Density-matrix bounds for acrylonitrile (H₂CCHCN) as the C2–C3 bond stretches, (8e, 8o)

The model geometry is planar Cs, with these bond lengths in Å: C1–C2 1.33; C2–C3 1.41; C3–N 1.15; C1–H1 1.08; C1–H2 1.08; C2–H3 1.09. Angles: C2–C3–N 180°, C3–C2–C1 123°, H3–C2–C1 122°, H1–C1–C2 122°, H2–C1–C2 122°. Dihedral: C3–C2–C1–H1 0°. From there C2–C3 is set to r = 1.2, 1.41, 1.7, 2, 2.4, 2.8 and 3.5 Å, the pieces moving rigidly. At each point H is the Coulomb Hamiltonian of 8 electrons in the 8 natural orbitals of a ¹A′ CASSCF/cc-pVDZ solution, with 10 inner orbitals (9 a′, 1 a″) kept full. This finite model is defined by its integrals in double precision, and its lower bounds say nothing about the continuum.

Orbitals at 1.41 Å (Cs labels; main atomic weights):
1 (a′): σ(C2–C3); C2 2p 38%, C3 2s 31%, C3 2p 19%
2 (a′): σ(C3–N); N 2p 55%, C3 2p 27%
3 (a″): π(C3–N); N 2p 54%, C3 2p 45%
4 (a′): in-plane π(C3–N); N 2p 53%, C3 2p 46%
5 (a′): in-plane π*(C3–N); C3 2p 51%, N 2p 46%
6 (a″): π*(C3–N); C3 2p 49%, N 2p 45%
7 (a′): σ*(C2–C3, C3–N); C3 2s 51%, N 2p 17%
8 (a′): σ*(C2–C3, C3–N); C3 2p 41%, C2 2p 21%, C2 2s 15%

E(r) is H's lowest singlet eigenvalue, in millihartree (mEh) from −169.778 hartree. The correlation energy will mean its depth below the restricted Hartree–Fock solution of H that is reached from Φ, the closed-shell determinant of these orbitals with most weight in that state. How do the lower bounds hold up along this path, and do MP2 or coupled cluster fall below them?

Energy bounds are rounded outwards (lower ones down, upper ones up), and MP2, CCSD and CCSD(T) energies towards E. The bounds' gaps, and the percentages that follow, come from the printed numbers.

⟨H⟩ is linear in the one- and two-electron density matrices (the moments), so its minimum under conditions that every state obeys is a lower bound, here certified in interval arithmetic. The minimizing moments are called the optimum. With annihilators a, occupations n = a†a and their total N, ⟨B†B⟩ ≥ 0 for any linear combination B of monomials aa (D), a†a† (Q) or a†a (G). For aaa (T1) or a†aa (T2), the three-electron terms cancel in ⟨B†B + BB†⟩ ≥ 0. The moments are spin-invariant, and obey the sum rules ⟨X(N − 8)⟩ = ⟨XS_z⟩ = 0 for X = 1 or a†a.

Full CI gives the trial state Ψ (¹A′), which is numerically exact, so the gaps below are the lower bounds' own slack.
r | natural occupations | weight of Φ | correlation energy | E ≤
1.2 Å | 1.99 1.98 1.94 1.94 0.06 0.06 0.02 0.01 | 0.93 | 131 | −64.486
1.41 Å | 1.99 1.98 1.94 1.94 0.06 0.06 0.02 0.01 | 0.93 | 139 | −139.308
1.7 Å | 1.98 1.97 1.94 1.94 0.06 0.06 0.04 0.02 | 0.92 | 150 | −119.809
2 Å | 1.98 1.94 1.94 1.93 0.07 0.06 0.06 0.02 | 0.90 | 162 | −67.482
2.4 Å | 1.98 1.93 1.93 1.83 0.18 0.07 0.07 0.02 | 0.85 | 183 | −6.285
2.8 Å | 1.98 1.93 1.93 1.63 0.37 0.07 0.07 0.02 | 0.75 | 215 | 31.754
3.5 Å | 1.97 1.93 1.93 1.25 0.75 0.07 0.07 0.02 | 0.57 | 283 | 54.088

Lower bounds, with each gap as a share of the correlation energy:
r | DQ | DQG | DQG+T1 | DQG+T1+T2
1.2 Å | −670 (462%) | −75.60 (8.5%) | −69.21 (3.6%) | −65.258 (0.59%)
1.41 Å | −800 (475%) | −152.44 (9.4%) | −144.33 (3.6%) | −140.145 (0.60%)
1.7 Å | −871 (501%) | −135.15 (10%) | −125.45 (3.8%) | −120.761 (0.63%)
2 Å | −895 (511%) | −84.86 (11%) | −73.95 (4.0%) | −68.581 (0.68%)
2.4 Å | −902 (489%) | −26.6 (11%) | −13.93 (4.2%) | −7.595 (0.72%)
2.8 Å | −945 (454%) | 8.3 (11%) | 22.87 (4.1%) | 30.248 (0.70%)
3.5 Å | −974 (363%) | 28.1 (9.2%) | 44.05 (3.5%) | 52.461 (0.57%)
mean seconds | 0.1 | 0.3 | 0.6 | 4.5

Next is the DQG optimum, uncertified. An eigenvalue is the least value of a condition's mean square over B with coefficients of norm 1 (– if above −10⁻⁵).
r | DQG gap | largest difference from Ψ's occupations | T1 eigenvalue | T2 eigenvalue | gap closed by T1
1.2 Å | 11.114 | 0.0066 | −0.0040 | −0.0052 | 57%
1.41 Å | 13.132 | 0.0077 | −0.0057 | −0.0079 | 62%
1.7 Å | 15.341 | 0.0097 | −0.0080 | −0.011 | 63%
2 Å | 17.378 | 0.012 | −0.011 | −0.015 | 63%
2.4 Å | 20.315 | 0.026 | −0.014 | −0.018 | 62%
2.8 Å | 23.454 | 0.059 | −0.019 | −0.024 | 62%
3.5 Å | 25.988 | 0.061 | −0.025 | −0.028 | 61%

At 1.41 Å, Ψ has the leading weights |22220000⟩ 0.928, |22111100⟩ 0.018, |22202000⟩ 0.014 (digits are occupations of that point's natural orbitals, in order). The DQG optimum violates T1, for example on orbitals 1 [σ(C2–C3)], 5 [in-plane π*(C3–N)] and 7, 8 [σ*(C2–C3, C3–N)]. Take B₁ = a₇↑a₅↑a₁↓ and B₂ = a₈↑a₅↑a₁↓ (braces are anticommutators).
rounded mean of | Ψ | DQG
{B₁†, B₁} = n₁↓n₅↑n₇↑ + (1−n₁↓)(1−n₅↑)(1−n₇↑) = 1 − n₁↓ − n₅↑ − n₇↑ + n₁↓n₅↑ + n₁↓n₇↑ + n₅↑n₇↑ | 0.0047 | 0.0018
{B₂†, B₂} = n₁↓n₅↑n₈↑ + (1−n₁↓)(1−n₅↑)(1−n₈↑) | 0.0036 | 0.0000
{B₁†, B₂} = [n₁↓n₅↑ − (1−n₁↓)(1−n₅↑)]a†₇↑a₈↑ = −(1 − n₁↓ − n₅↑)a†₇↑a₈↑ | 0.0030 | 0.0025
In the last column B₂ has a mean square of about zero, which by Cauchy–Schwarz leaves no room for such a cross term. For B = B₁ − B₂, ⟨B†B + BB†⟩ = 0.0018 + 0.0000 − 2×0.0025 = −0.0032, against 0.0023 in Ψ. Alone, this 2×2 block gives E ≥ −152.38, closing 0.5% of the gap.

That optimum also violates T2, for example on orbitals 1 [σ(C2–C3)], 4 [in-plane π(C3–N)] and 7, 8 [σ*(C2–C3, C3–N)]. Take B₁ = a†₄↓a₇↑a₁↑ and B₂ = a†₄↓a₈↑a₁↑.
rounded mean of | Ψ | DQG
{B₁†, B₁} = n₁↑(1−n₄↓)n₇↑ + (1−n₁↑)n₄↓(1−n₇↑) = n₄↓ − n₁↑n₄↓ + n₁↑n₇↑ − n₄↓n₇↑ | 0.0063 | 0.0050
{B₂†, B₂} = n₁↑(1−n₄↓)n₈↑ + (1−n₁↑)n₄↓(1−n₈↑) | 0.0037 | 0.0004
{B₁†, B₂} = [n₁↑(1−n₄↓) − (1−n₁↑)n₄↓]a†₇↑a₈↑ = (n₁↑ − n₄↓)a†₇↑a₈↑ | 0.0034 | 0.0030
In the last column the cross term's size exceeds the Cauchy–Schwarz limit √(0.0050×0.0004) = 0.0014. For B = B₁ − 2B₂, ⟨B†B + BB†⟩ = 0.0050 + 4×0.0004 − 4×0.0030 = −0.0054, against 0.0075 in Ψ. Alone, this 2×2 block gives E ≥ −152.42, closing 0.2% of the gap.

At 3.5 Å, where the DQG gap is largest in mEh, Ψ has the leading weights |22220000⟩ 0.571, |22202000⟩ 0.338, |21120110⟩ 0.011. The DQG optimum violates T1, for example on orbitals 3 [in-plane π(C3–N)] and 6 [in-plane π*(C3–N)]. For B = a₆↑a₃↓a₃↑, {B†, B} = n₃↑n₃↓n₆↑ + (1−n₃↑)(1−n₃↓)(1−n₆↑) = 1 − n₃↑ − n₃↓ − n₆↑ + n₃↑n₃↓ + n₃↑n₆↑ + n₃↓n₆↑ has the mean 0.002 in Ψ, but −0.011 in that optimum. Alone, this inequality gives E ≥ 28.5, closing 1.5% of the gap.

That optimum also violates T2, for example on orbitals 2 [π(C3–N)], 4 [σ(C2–C3)] and 5 [σ*(C2–C3)]. For B = a†₂↓a₅↑a₄↑, {B†, B} = (1−n₂↓)n₄↑n₅↑ + n₂↓(1−n₄↑)(1−n₅↑) = n₂↓ − n₂↓n₄↑ − n₂↓n₅↑ + n₄↑n₅↑ has the mean 0.006 in Ψ, but −0.007 in that optimum. Alone, this inequality gives E ≥ 28.3, closing 0.8% of the gap.

MP2, CCSD (iterated from the CISD amplitudes) and CCSD(T) are floating-point values for the same H, on the restricted Hartree–Fock solution that Φ relaxes to. A value below a lower bound is marked with the first rung that shows it. Unmarked values lie above E.
r | HOMO–LUMO gap (hartree) | MP2 | CCSD | CCSD(T)
1.2 Å | 0.81 | −58.4 | −62.97 | −63.16
1.41 Å | 0.84 | −131.4 | −137.66 | −137.92
1.7 Å | 0.84 | −108.5 | −117.90 | −118.34
2 Å | 0.65 | −51.2 | −65.2 | −65.96
2.4 Å | 0.49 | 20.2 | −2.9 | −4.86
2.8 Å | 0.39 | 75.3 | 37.2 | 32.00
3.5 Å | 0.24 | 125.6 | 63.8 | 44.5 < DQG+T1+T2
CCSD(T) is below this H's exact energy at 3.5 Å, by at least 52.461 − 44.5 = 7.961 mEh (2.8% of the correlation energy).

One point's lower bound and another's upper bound enclose E(3.5 Å) − E(1.41 Å), which the trial energies put at 193.396.
conditions | at least | at most | width over that
DQG | 28.1 − (−139.308) = 167.408 | 54.088 − (−152.44) = 206.528 | 20%
DQG+T1 | 44.05 − (−139.308) = 183.358 | 54.088 − (−144.33) = 198.418 | 7.8%
DQG+T1+T2 | 52.461 − (−139.308) = 191.769 | 54.088 − (−140.145) = 194.233 | 1.3%
DQG proves that 1.41 Å is the lowest of these points in this orbital space, whereas DQ cannot rule out 1.2 Å, 1.7 Å, 2 Å, 2.4 Å, 2.8 Å or 3.5 Å.